10 repelling beads joined by 12 springs

Classical beads a to j move in a plane. Each of the springs ab, ah, bc, bg, cd, cj, de, ef, ei, fg, fh, ij has the energy r²/2, and each of the 45 pairs of beads adds −ln r, r being their distance. Springs can cross. Enclose the lowest energy E₀.

Bounds are rounded outwards (lower ones down, upper ones up), the best c down, and energies in other dimensions up. Unless stated otherwise, gaps come from the printed bounds.

For any w > 0, −ln r ≥ m(w) − wr²/2 with m = (1 + ln w)/2, and equality at w = 1/r². Giving each pair a weight w leaves Σ m(w) plus a quadratic form in the positions, with the matrix Ω = L − L(w), where L is the springs' graph Laplacian and L(w) that of the weights. So Ω ⪰ 0 proves E₀ ≥ Σ m(w).

Equal weights. The degrees are 2, 3, 3, 2, 3, 3, 2, 2, 2, 2, and det(λ − L) = λ(λ² − 5λ + 5)²(λ² − 7λ + 11)(λ³ − 7λ² + 11λ − 4). Its lowest nonzero root, 0.52717, must cover the eigenvalue 10w of L(w), so w = 0.05271 (rounded down) and E₀ ≥ −43.72.

Paths. There are 12, 18, 13, 2 pairs at graph distances D = 1, 2, 3, 4. Try w = c/D². By Cauchy–Schwarz a pair's r² is at most D times the sum of r² along a shortest path, so it loads each spring there by c/D, shared equally among such paths. The loads, divided by c, are
bc ef: 1 + 4/2 + (13/2)/3 + 1/4 = 5.4167
ab cj ei fh: 1 + 3/2 + 3/3 + 1/4 = 3.75
bg cd de fg: 1 + 3/2 + (5/2)/3 = 3.3333
ah ij: 1 + 2/2 + 2/3 + 1/4 = 2.9167
Loads up to 1 keep Ω ⪰ 0, so c ≈ 0.1846. The unrounded c gives m ≈ −0.3447, −1.0379, −1.4434, −1.7310 and E₀ ≥ −45.05. Testing Ω directly allows c = 0.2795, for −35.72.

Free weights. E is convex in the Gram matrix of the beads, so its minimum in 9 dimensions is easy to find, and its unrounded distances give the best w, here rounded down.
pairs | D | r | w | m | r in 2D
ab cj ei fh | 1 | 2.038 | 0.24 | −0.2136 | 2.10
ah ij | 1 | 1.540 | 0.421 | 0.0674 | 1.62
bc ef | 1 | 2.683 | 0.138 | −0.4903 | 2.70
bg cd de fg | 1 | 1.520 | 0.432 | 0.0803 | 1.37
ac bj eh fi | 2 | 4.622 | 0.0468 | −1.0309 | 4.77
af bh ci ej | 2 | 2.818 | 0.125 | −0.5397 | 2.95
ag di dj gh | 2 | 2.140 | 0.218 | −0.2616 | 1.90
bd cg df eg | 2 | 3.474 | 0.0828 | −0.7457 | 3.30
bf ce | 2 | 2.460 | 0.165 | −0.4009 | 2.67
ad dh gi gj | 3 | 5.097 | 0.0384 | −1.1298 | 5.11
ae bi ch fj | 3 | 5.015 | 0.0397 | −1.1132 | 5.20
aj hi | 3 | 6.549 | 0.0233 | −1.3797 | 6.77
be cf | 3 | 3.640 | 0.0754 | −0.7925 | 3.80
dg | 3 | 3.920 | 0.065 | −0.8667 | 3.33
ai hj | 4 | 6.727 | 0.022 | −1.4084 | 6.96
Ω has the diagonal 0.826, 1.655, 1.655, 0.393, 1.655, 1.655, 0.393, 0.826, 0.826, 0.826, and exact elimination finds only the positive pivots 0.826, 0.956, 0.951, 0.145, 0.135, 0.161, 0.002, 0.002, 0.01. So E₀ ≥ −29.50. Weights of 14 digits (<0.01 s) give −29.44, and with the best of 150 descents in 2D,
−29.44 ≤ E₀ ≤ −29.26.

Relative to the spring energy, which the virial theorem fixes at 22.5, the gap is 64% with equal weights, 70% with paths, 29% with the best c and 0.80% with free weights. The relaxed optimum spans 4 dimensions (numerically), with Σx² = 55.6, 8.42, 2.17, 0.169 along its principal axes. The trial has Σx² = 58.7, 9.73. Of the gap, from unrounded values, 1.2% is the quadratic form Ω, and the tangents lose 98.8%, led by the rows of ag (28.7%), bg (22.7%) and dg (13.7%). The best energies found in 1D (−23.09) and in 3D (−29.43) obey the same bound.